Certifying the spin gap of an icosahedron in the extended Hubbard model

The 12 sites have one orbital each, and the 30 bonds are 1–2–…–7, 8–9–10–11–12, 1–6, 1–8, 1–9, 1–12, 2–6, 2–7, 2–9, 3–7, 3–9, 3–10, 4–7, 4–10, 4–11, 5–7, 5–11, 5–12, 6–12, 8–10, 8–11 and 8–12. The Hamiltonian is H = −t Σ hᵢⱼ + U Σ nᵢ↑nᵢ↓ + V Σ (nᵢ − 1)(nⱼ − 1), where hᵢⱼ = Σσ (c†ᵢσ cⱼσ + h.c.) hops along a bond. Here t = 1, U = 8 and V = 3 on the bonds, so energies are in units of t.

For 12 electrons in this finite lattice model, E(S) is the lowest energy with total spin S. Which spin lies lowest, and by how much?

Bounds are rounded outwards (lower ones down, upper ones up). Gaps and ratios come from the rounded numbers.

The one-electron levels are −5, −2.236 (three times), 1 (five times) and 2.236 (three times), so 12 free electrons leave an open shell, with four in the five orbitals at 1. The odd ring on sites 1, 8 and 9 puts the graph outside Lieb's theorem. The table has the first four of the seven possible spins.

S | multiplets | free electrons | E(S) ≤ (Lanczos vector)
0 | 226,512 | −19.42 | −9.134
1 | 382,239 | −19.42 | −8.850
2 | 196,625 | −19.42 | −8.563
3 | 44,044 | −16.18 | −6.941

The trial states suggest Δ = E(1) − E(0) ≈ 0.284, but a positive lower bound on Δ needs a lower bound on E(1) above −9.134. We minimize ⟨H⟩ over moments for which ⟨A†B⟩ is a positive semidefinite matrix, and verify the dual solution in interval arithmetic. The sector enters as ⟨A†Z⟩ = 0 for Z = Σnᵢ − 12 and the total Sᶻ − S and S⁺, which annihilate a multiplet's top state. Moments are averaged over the 120 permutations of the sites that preserve H. Rung 0 draws A and B from 1, cᵢσ, nᵢ, nᵢ↑nᵢ↓, cᵢ↑cᵢ↓ and the spins Sᵢ, and each later rung adds a family, all together with adjoints, spin-rotated images and i ↔ j.

rung | added | moments | seconds | E(0) ≥ | E(1) ≥ | Δ ≥ | Δ ≤
0 | – | 20 and 33 | 0.2 | −19.417 | −19.417 | −10.283 | 10.567
1 | nᵢ↓cᵢ↑ on the 12 sites | 26 and 45 | 0.2 | −17.300 | −17.145 | −8.011 | 8.450
2 | c†c and cc on all 66 pairs (the D, Q and G conditions) | 104 and 225 | 4.8 | −11.561 | −11.349 | −2.215 | 2.711
3 | Sᶻᵢcⱼ↑ + S⁻ᵢcⱼ↓ on the 30 bonds | 129 and 276 | 3.8 | −11.186 | −11.037 | −1.903 | 2.336
4 | nᵢcⱼ↑ on the 30 bonds | 177 and 373 | 3.9 | −10.762 | −10.615 | −1.481 | 1.912
5 | c†ⱼ↓cᵢ↑cᵢ↓ on the 30 bonds | 245 and 509 | 7.1 | −10.725 | −10.579 | −1.445 | 1.875

No rung proves Δ > 0: the last leaves 1.729 between the bounds on E(1), which is 6.1 times the expected gap. The differences of each rung's two lower bounds, 0.155, 0.212, 0.149, 0.147 and 0.146 from rung 1 on, are only estimates. At rung 5, a rotation-invariant mixture with only ⟨S²⟩ ≥ 2 has 245 moments and gives E(1) ≥ −10.679, a loss of 0.100. Keeping Sᶻ = 1 but dropping the condition on S⁺ gives −10.585, a loss of 0.006.

Some uncertified moments at rung 5, beside the symmetry-averaged trial states', are:

moment | S = 0, optimum | S = 0, trial | S = 1, optimum | S = 1, trial
⟨Sᶻ₁⟩ | 0.000 | 0.000 | 0.083 | 0.083
⟨h₁₂⟩ | 0.545 | 0.530 | 0.542 | 0.531
electrons per orbital at −5.000 | 1.928 | 1.902 | 1.929 | 1.908
electrons per orbital at −2.236 | 1.809 | 1.784 | 1.805 | 1.786
electrons per orbital at 1.000 | 0.802 | 0.816 | 0.796 | 0.806
electrons per orbital at 2.236 | 0.212 | 0.221 | 0.226 | 0.235

For other values of V the first rungs give these lower bounds on Δ.

V | E(0) ≤ | E(1) ≤ | difference | rung 1 | rung 2 | rung 3 | rung 4 | rung 5
0 | −6.179 | −5.865 | 0.314 | −3.527 | −2.173 | −0.934 | −0.878 | −0.838
1 | −6.933 | −6.594 | 0.339 | −4.589 | −2.137 | −1.072 | −0.907 | −0.854
2 | −7.878 | −7.534 | 0.344 | −6.059 | −2.161 | −1.350 | −1.076 | −1.039
4 | −11.259 | −11.306 | −0.047 | −11.916 | −3.525 | −3.525 | −3.149 | −3.046
8 | −40.899 | −40.187 | 0.712 | −22.479 | −14.196 | −14.151 | −13.587 | −13.424